First stop band for sound in a laminate of four layers

Longitudinal waves cross an infinite laminate of period 1, obeying −(p u′)′ = λ w u with λ = (2πν)². Its layers have thicknesses d = 0.5, 0.1, 0.2 and 0.2, moduli p = 2, 10, 1 and 2, and densities w = 2, 5, 8 and 12. Bound the frequencies ν₁ and ν₂ at the edges of the first gap.

Bounds are rounded outwards (lower ones down, upper ones up). Percentages come from the printed numbers, and those after “at least” are rounded down.

The edges are the two lowest antiperiodic eigenvalues λⱼ = 1/xⱼ, and by Hadamard's theorem the period's transfer matrix has (2 + tr T)/4 = Π(1 − λxⱼ). A layer with r = d/p, m = wd and φ² = λrm multiplies (u, pu′) by [[cos φ, r sin φ/φ], [−λm sin φ/φ, cos φ]]. The running product T is a power series with exact rational coefficients, shown here cut short and rounded:

through layer | r | m | T₁₁ | T₁₂ | T₂₁ | T₂₂
1 | 0.25 | 1 | 1 − 0.125λ + 0.0026042λ² | 0.25 − 0.010417λ | −λ + 0.041667λ² | 1 − 0.125λ + 0.0026042λ²
2 | 0.01 | 0.5 | 1 − 0.1375λ + 0.0033427λ² | 0.26 − 0.0123λ | −1.5λ + 0.10708λ² | 1 − 0.2525λ + 0.0082302λ²
3 | 0.2 | 1.6 | 1 − 0.5975λ + 0.067026λ² | 0.46 − 0.11507λ | −3.1λ + 0.65242λ² | 1 − 0.8285λ + 0.094764λ²
4 | 0.1 | 2.4 | 1 − 1.0275λ + 0.21877λ² | 0.56 − 0.25712λ | −5.5λ + 2.5544λ² | 1 − 2.0525λ + 0.51690λ²

The full, unrounded product has
(2 + tr T)/4 ≈ 1 − 0.77 λ + 0.1839178 λ² − 0.01687194 λ³ + 0.0008191283 λ⁴ − 2.459996×10⁻⁵ λ⁵ + …

The xⱼ are the Green's operator's eigenvalues, all positive, and Newton's identities give its traces sₙ = Σ xⱼⁿ:
s₁ = Σr Σm/4 = 0.56×5.5/4 = 0.77
s₂ ≈ 0.77 s₁ − 0.1839178 × 2 ≈ 0.2250644
s₃ ≈ 0.77 s₂ − 0.1839178 s₁ + 0.01687194 × 3 ≈ 0.08229870
s₄ ≈ 0.77 s₃ − 0.1839178 s₂ + 0.01687194 s₁ − 0.0008191283 × 4 ≈ 0.03169153
s₅ ≈ 0.77 s₄ − 0.1839178 s₃ + 0.01687194 s₂ − 0.0008191283 s₁ + 2.459996×10⁻⁵ × 5 ≈ 0.01255583

Since x₁ ≤ s₁, ν₁ ≥ 0.181 (Lyapunov, Krein). The ratio sₙ/sₙ₋₁ bounds x₁ from below, being a weighted mean of the xⱼ. Likewise the roots of (s₃ − xs₂)(s₅ − xs₄) = (s₄ − xs₃)² are Ritz values, and bound x₁ and x₂ from below. From these s₂ to s₅, x² − 0.605460x + 0.0805859 ≈ 0, so x₁ ≥ 0.40789 and x₂ ≥ 0.197. Each leaves less of s₅ for the other: x₁⁵ + x₂⁵ ≤ s₅, with x₂ ≤ x₁, gives x₁ ≤ 0.41466 and x₂ ≤ 0.264. The exact traces confirm all four. Without rounding, in terms of ν = 1/(2π√x), and ending at other traces, against a true gap of about 0.084048 (uncertified, from the roots of 2 + tr T):

last trace | ν₁ | ν₂ | share of the gap proved
1 | ≥ 0.181 | ≥ 0.256 | none
2 | [0.231, 0.295] | ≥ 0.274 | none
3 | [0.241, 0.264] | ≥ 0.280 | 19.0%
4 | [0.2450, 0.2549] | [0.288, 0.591] | 39.4%
5 | [0.2471, 0.2492] | [0.310, 0.359] | 72.3%
6 | [0.24780, 0.24798] | [0.3273, 0.3351] | 94.4%
7 | [0.247861, 0.247875] | [0.3312, 0.3324] | 99.1%
8 | [0.2478659, 0.2478669] | [0.33182, 0.33197] | 99.9%
9 | [0.2478662, 0.2478664] | [0.331902, 0.331922] | 99.99%

Nine traces take 19 ms and forbid 0.2478664 < ν < 0.331902, a band 29% as wide as its central frequency. By their upper bounds, the two edges supply at least 53% and 29% of s₁, and 85% and 14% of s₃. The travel time is Σ√(rm) ≈ 0.500 + 0.0707 + 0.566 + 0.490, so Bragg's condition gives ν ≈ 0.307, inside the gap.